Lower bounds from smaller clusters, for charges (+3, −1, −1, −2) of masses (3, 1.5, 1.5, 1)

Four point charges move in continuous three-dimensional space, with H = Σ pᵢ²/2mᵢ + Σᵢ<ⱼ qᵢqⱼ/rᵢⱼ and ħ = 1. Particles 1 to 4 have charges +3, −1, −1, −2 and masses 3, 1.5, 1.5, 1. E is the bottom of the spectrum, at zero total momentum, with identical particles symmetric in space. Labels such as 12 name groups of particles. Bound E by splitting H.

Bounds are rounded outwards (lower ones down, upper ones up). Gaps, and percentages of them, come from the printed numbers.

If H is split into pieces, E is at least the sum of their ground energies. An attraction −g/r with kinetic energy νk²/2, where the momentum k is conjugate to the separation, has the ground energy −g²/(2ν). An isolated pair has ν = 1/mᵢ + 1/mⱼ:
attracting pairs | g | ν | energy alone
12, 13 | 3 | 1 | −4.5
14 | 6 | 4/3 | −13.5

Drop the repulsions (23, 24, 34) and divide each particle's kinetic energy equally among its attractions. Rounded down, the pairs get ν₁₂ = ν₁₃ = 7/9; ν₁₄ = 10/9, so E ≥ −½[2 × 9/(7/9) + 36/(10/9)] ≥ −27.772. Better, particle 1 gives all to 14. Then ν₁₂ = ν₁₃ = 2/3; ν₁₄ = 4/3, and E ≥ −½[2 × 9/(2/3) + 36/(4/3)] = −27.000.

At zero total momentum p₁ can be eliminated, and any combination Σcₙpₙ with cⱼ − cᵢ = 1 (and c₁ = 0) is conjugate to the separation of i and j. A semidefinite program picks
k₁₂ = p₂ + 0.156p₃ + 0.089p₄, ν₁₂ = 0.933
k₁₃ = 0.156p₂ + p₃ + 0.089p₄, ν₁₃ = 0.933
k₁₄ = 0.18p₂ + 0.18p₃ + p₄, ν₁₄ = 1.317
To three decimals, Σνk² is 0.998p₂² + 0.998p₃² + 1.332p₄² + 0.668p₂·p₃ + 0.666p₂·p₄ + 0.666p₃·p₄, and twice the kinetic energy is p₂² + p₃² + 1.333p₄² + 0.667p₂·p₃ + 0.667p₂·p₄ + 0.667p₃·p₄. Unrounded, the latter minus the former is positive semidefinite. So E ≥ −½[2 × 9/0.933 + 36/1.317] ≥ −23.314.

A triple can also keep part of a repulsion. Each takes a positive part of the kinetic form, which fixes its three ν (rounded here, with their shares of the isolated values; the rest of each is spent in triples that lack that pair). Its energy is at least inf (hφ)/φ for its Hamiltonian h and any φ > 0 (Barta). Here log φ is a polynomial of 255 terms in compactified distances, and Bernstein expansions verify the infimum. With optimized shares:
123: potential −0.93/r₁₂ − 0.93/r₁₃ + 1/r₂₃, with ν₁₂ = 0.4730 (47%), ν₁₃ = 0.4730 (47%), ν₂₃ = 0.4180 (31%). Its pair 12 alone would have −0.9143, and the triple is above −0.9294.
124 (and likewise 134): potential −2.07/r₁₂ − 3/r₁₄ + 2/r₂₄, with ν₁₂ = 0.5210 (52%), ν₁₄ = 0.6666 (50%), ν₂₄ = 0.6571 (39%). Its pair 14 alone would have −6.751, and the triple is above −6.8285.
So E ≥ −0.9294 − 2 × 6.8285 ≥ −14.587.

From above, 200 correlated Gaussians give E ≤ −14.358, in ball arithmetic. Relative to that energy:
pieces | E ≥ | gap | seconds
pairs, equal shares | −27.772 | 93% | –
pairs, tuned shares | −27.000 | 88% | –
pairs, mixed momenta | −23.314 | 62% | 0.04
triples | −14.587 | 1.6% | 36
Thus −14.587 ≤ E ≤ −14.358, from the row for triples. Triples close 97% of the gap that pairs leave.

The rest is uncertified. The triples' own trial energies add up to −14.514, so up to about 32% of their gap comes from bounding them, and the rest from the splitting. With the repulsions dropped, the best triples would give about −23.2. In the Gaussian state the repulsion is 0.511 (23) and 3.96 (24, 34), or 50% of the pairs' gap of 8.956. Each triple's mean in that state exceeds its bound. The last column is the loss, relative to |E|, of the best splitting without that triple and its copies.
triple | mean | excess, over all copies | loss without it
123 | −0.8732 | 0.0562 | 5.5%
124 (×2) | −6.7425 | 0.1720 | 47%

The relaxations' optimal ⟨1/r⟩, beside the Gaussian state's:
pairs | coupling | pairs' optimum | triples' optimum | Gaussians
12, 13 | −3 | 3.22 | 1.2 | 1.16
14 | −6 | 4.56 | 4.3 | 4.37
23 | +1 | dropped | 0.41 | 0.511
24, 34 | +2 | dropped | 0.95 | 0.989